Exact dimer ground states of a spin-½ chain with one dimer and a lone spin per cell

Each cell n ∈ ℤ has spins aₙ, bₙ and cₙ of length ½ (ħ = 1), in that order. With Tₙ = aₙ + bₙ,

H = D + λV, D = Σₙ 0.5 Tₙ², V = Σₙ [cₙ·Tₙ₊₁ + cₙ·Tₙ − bₙ₊₁·Tₙ].

Singlets on these dimers have energy 0. Bracket the range −λ₋ ≤ λ ≤ λ₊ in which no state is lower.

Bounds are rounded outwards (lower ones down, upper ones up), but values after ≈ are rounded to the nearest. Percentages come from the printed bounds.

If C is a spin, or a sum of spins, outside a dimer of total spin T, and has length at most ℓ, then −r T²/2 ≤ C·T ≤ ℓ T²/2, with r = 1 for ℓ = ½ and ℓ + 1 otherwise, the triplet being the worst case. H ≥ 0 as long as each dimer's term in D pays for its terms in λV.

For λ > 0, the terms of V, grouped by dimer, obey (cₙ₋₁ + cₙ)·Tₙ − bₙ₊₁·Tₙ ≥ −(2 + 1/2) Tₙ²/2, so λ₊ ≥ 2/5. H is also the sum of the translates of

0.28 T₁² + 0.22 T₂² + λ[c₁·T₂ + c₁·T₁ − b₂·T₁],

which on a₁…b₂ first turns negative at |λ| = 7/16 for total spin ½ and 0.5000 for 3/2 (and no sooner for any other), so λ₊ ≥ 7/16.

Any state with ⟨λV⟩ < 0 wins once |λ| > ⟨D⟩/|⟨V⟩|. Trial states that gained little or nothing are left out. As a product state that repeats every two cells, couple a₁ with b₁ to a singlet, so that ⟨a₁·b₁⟩ = −3/4; likewise c₁ with a₂; likewise b₂ with c₂. Per cell this has ⟨D⟩ = 3/8 and ⟨V⟩ = −3/4, so λ₊ ≤ 1/2. The best state of a finite run, with singlets and unpolarized lone spins elsewhere, gives λ₊ ≤ 0.4640 on c₁…b₃ (total spin 0), 0.4608 on c₁…c₃ (½), 0.4589 on c₁…b₄ (½), 0.4588 on c₁…c₄ (1) and 0.4584 on c₁…b₅ (0). Matrix-product states of bond dimension χ give λ₊ ≤ 0.4771/1.0421 ≤ 0.4579 (χ = 16). The shares printed above for a₁…b₂ are rounded, so its optimized bound below is higher. Sharing each term among its copies in a cluster, equally or optimally, gives these lower bounds on λ₊:

best cluster tried of each length | equal shares | optimized | short of 0.4579 by | time
a₁…b₂ | 0.3999 | 0.438 | 4.3% | 0.02 s
a₁…c₂ | 0.333 | 0.438 | 4.3% | 0.03 s
c₁…c₃ | 0.402 | 0.440 | 3.9% | 0.04 s
a₁…b₃ | 0.309 | 0.4512 | 1.5% | 0.05 s
c₁…b₄ | 0.357 | 0.4513 | 1.4% | 0.09 s
c₁…c₄ | 0.426 | 0.4513 | 1.4% | 0.3 s
a₁…b₄ | 0.344 | 0.4539 | 0.87% | 1 s
c₁…b₅ | 0.385 | 0.4539 | 0.87% | 3 s

So 0.4539 ≤ λ₊ ≤ 0.4579. The lower bound comes from the row a₁…b₄, and the upper from the state with χ = 16, by separate certificates that are not printed.

For λ < 0, the terms of −V, grouped by dimer, obey bₙ₊₁·Tₙ − (cₙ₋₁ + cₙ)·Tₙ ≥ −(1 + 1) Tₙ²/2, so λ₋ ≥ 1/2. H is also the sum of the translates of

0.35 T₁² + 0.15 T₂² + λ[c₁·T₂ + c₁·T₁ − b₂·T₁],

which on a₁…b₂ first turns negative at |λ| = 1.0000 for total spin ½, 7/12 for 3/2 and 2.0000 for 5/2, so λ₋ ≥ 7/12.

As a product state that repeats every two cells, couple b₁ + a₂ (spin 1) with b₂ to total spin ½, pointing up, so that, for example, ⟨b₁·b₂⟩ = −1/2, ⟨bᶻ₁⟩ = 1/3 and ⟨bᶻ₂⟩ = −1/6; point a₁, c₁, c₂ up. Per cell this has ⟨D⟩ = 7/12 and ⟨V⟩ = 55/72, so λ₋ ≤ 42/55 ≈ 0.7636. Finite runs give λ₋ ≤ 0.7333 on c₁…b₃ (total spin 2), 0.6979 on c₁…c₃ (5/2), 0.6732 on c₁…b₄ (5/2), 0.6688 on c₁…c₄ (3) and 0.6650 on c₁…b₅ (3). Matrix-product states give λ₋ ≤ 0.37100/0.55973 ≤ 0.6629 (χ = 16). The shares printed above for a₁…b₂ are rounded, so its optimized bound below is higher. Clusters give these lower bounds on λ₋:

best cluster tried of each length | equal shares | optimized | short of 0.6629 by | time
a₁…b₂ | 0.4999 | 0.585 | 12% | 0.01 s
a₁…c₂ | 0.547 | 0.585 | 12% | 0.02 s
a₁…a₃ | 0.547 | 0.585 | 12% | 0.02 s
a₁…b₃ | 0.488 | 0.6249 | 5.7% | 0.03 s
c₁…b₄ | 0.492 | 0.625 | 5.7% | 0.05 s
c₁…c₄ | 0.541 | 0.625 | 5.7% | 0.1 s
a₁…b₄ | 0.504 | 0.639 | 3.6% | 0.5 s
c₁…b₅ | 0.533 | 0.639 | 3.6% | 3 s

So 0.639 ≤ λ₋ ≤ 0.6629. The lower bound comes from the row a₁…b₄, and the upper from the state with χ = 16, by separate certificates that are not printed.